Necessary and sufficient conditions for the well e^(−r)/(1 + r) to bind

In the continuum in three dimensions, H = −∇² − g v(r) (ħ = 1, mass ½), with v(r) = e^(−r)/(1 + r). For angular momenta ℓ = 0, 1, 2, 4, 5, 7 and 12, bound the coupling at which the first bound state appears.

Bounds and their coefficients are rounded outwards (lower bounds down, sufficient couplings up). The table of lower bounds and the errors come from the printed numbers.

With t = ln r and λ = ℓ + ½, a sector binds exactly when some w(t), which stands for √r times the radial function, has ∫(w′² + λ²w²) dt < g∫q w² dt, where q = r²v. Hölder's inequality and the sharp Sobolev inequality on the line then require g^p I(p) ≥ C(2λ)^(2p−1), with I(p) = ∫q^p dt and C = p^p Γ(p)²/((p − 1)^(p−1) Γ(2p)) (Glaser–Martin–Grosse–Thirring). p = 1 is Bargmann's condition.

I(1) = ∫ r e^(−r)/(1 + r) dr ≈ 0.403653, so g ≥ 4.9547λ
I(5/4) = ∫ r^(3/2) e^(−5r/4)/(1 + r)^(5/4) dr ≈ 0.240422, so g ≥ 8.0646λ^(6/5)
I(3/2) = ∫ r²e^(−3r/2)/(1 + r)^(3/2) dr ≈ 0.1464506, so g ≥ 9.1915λ^(4/3)
I(2) = ∫ r³e^(−2r)/(1 + r)² dr ≈ 0.0566431, so g ≥ 9.7034λ^(3/2)
I(3) = ∫ r⁵e^(−3r)/(1 + r)³ dr ≈ 0.00927040, so g ≥ 9.1920λ^(5/3)
I(4) = ∫ r⁷e^(−4r)/(1 + r)⁴ dr ≈ 0.001613165, so g ≥ 8.5618λ^(7/4)
I(6) = ∫ r¹¹e^(−6r)/(1 + r)⁶ dr ≈ 0.0000533045, so g ≥ 7.6908λ^(11/6)
p → ∞ is Hardy's bound. q peaks at r ≈ 1.41, where dq/dr = −r(r² − 2)e^(−r)/(1 + r)² vanishes, and q ≤ 0.20141 gives g ≥ 4.9649λ².

The resulting lower bounds on g are:
ℓ | p = 1 | 5/4 | 3/2 | 2 | 3 | 4 | 6 | ∞
0 | 2.47 | 3.51 | 3.647 | 3.43 | 2.89 | 2.54 | 2.15 | 1.24
1 | 7.43 | 13.1 | 15.7 | 17.82 | 18.06 | 17.40 | 16.1 | 11.1
2 | 12.3 | 24.2 | 31.1 | 38.3 | 42.32 | 42.55 | 41.2 | 31.0
4 | 22.2 | 49.0 | 68.2 | 92.6 | 112.7 | 119.0 | 121.20 | 100
5 | 27.2 | 62.3 | 89.2 | 125 | 157 | 169.1 | 175.10 | 150
7 | 37.1 | 90.5 | 134 | 199 | 264 | 291 | 309.2 | 279
12 | 61.9 | 167 | 266 | 428 | 618 | 711 | 788 | 775

As v never rises, the s wave also needs √g ∫√v dr ≥ π/2 (Calogero–Cohn), and ∫√v dr ≈ 1.31136 gives g ≥ 1.43. Martin's s-wave condition is g² ∫v dr ∫r²v dr ≥ 1. Here ∫v dr ≈ 0.596347 and ∫r²v dr ≈ 0.596347, so g ≥ 1.67.

Any trial w gives a sufficient coupling, the left side's integral over the right's. Calogero's has a kink at r = R, and the Sobolev optimizers are smooth.
ℓ = 0: √min(r/R, R/r) with R = 1.3 gives 1/0.23309, or 4.30. √sech(ln(r/1.2)) gives (3π/8)/0.321195, or 3.6679.
ℓ = 1: min(r/R, R/r)^(3/2) with R = 1.4 gives 3/0.11711, or 25.7. sech²(3 ln(r/1.3)/4) gives (24/5)/0.260799, or 18.41.
ℓ = 2: min(r/R, R/r)^(5/2) with R = 1.4 gives 5/0.076006, or 65.8. sech³(5 ln(r/1.3)/6) gives (64/7)/0.213563, or 42.82.
ℓ = 4: min(r/R, R/r)^(9/2) with R = 1.4 gives 9/0.043889, or 206. sech⁵(9 ln(r/1.4)/10) gives (1536/77)/0.164228, or 121.47.
ℓ = 5: min(r/R, R/r)^(11/2) with R = 1.4 gives 11/0.036135, or 305. sech⁵(11 ln(r/1.4)/10) gives (512/21)/0.138669, or 175.83.
ℓ = 7: min(r/R, R/r)^(15/2) with R = 1.3 gives 15/0.026522, or 566. sech⁸(15 ln(r/1.4)/16) gives (98304/2431)/0.128885, or 313.76.
ℓ = 12: min(r/R, R/r)^(25/2) with R = 1.3 gives 25/0.015981, or 1565. sech⁸(25 ln(r/1.4)/16) gives (163840/2431)/0.0802550, or 839.8.

A validated node count gives the true thresholds, and relative errors are measured from the middle of its interval. The table has them for the better upper bound and for the best finite p above. Its last columns share out the latter's loss, unless that is negligible, between the two inequalities, in the true state (uncertified).
ℓ | between | upper bound's error | p | its error | Hölder's share | Sobolev's
0 | 3.66477 and 3.66478 | 0.085% | 3/2 | 0.49% | 86% | 14%
1 | 18.265 and 18.266 | 0.79% | 3 | 1.1% | 63% | 37%
2 | 42.707 and 42.708 | 0.26% | 4 | 0.37% | 63% | 37%
4 | 121.308 and 121.309 | 0.13% | 6 | 0.089% | 67% | 33%
5 | 175.491 and 175.492 | 0.19% | 6 | 0.22% | 58% | 42%
7 | 313.638 and 313.639 | 0.039% | 6 | 1.4% | 53% | 47%
12 | 832.76 and 832.77 | 0.84% | 6 | 5.4% | 52% | 48%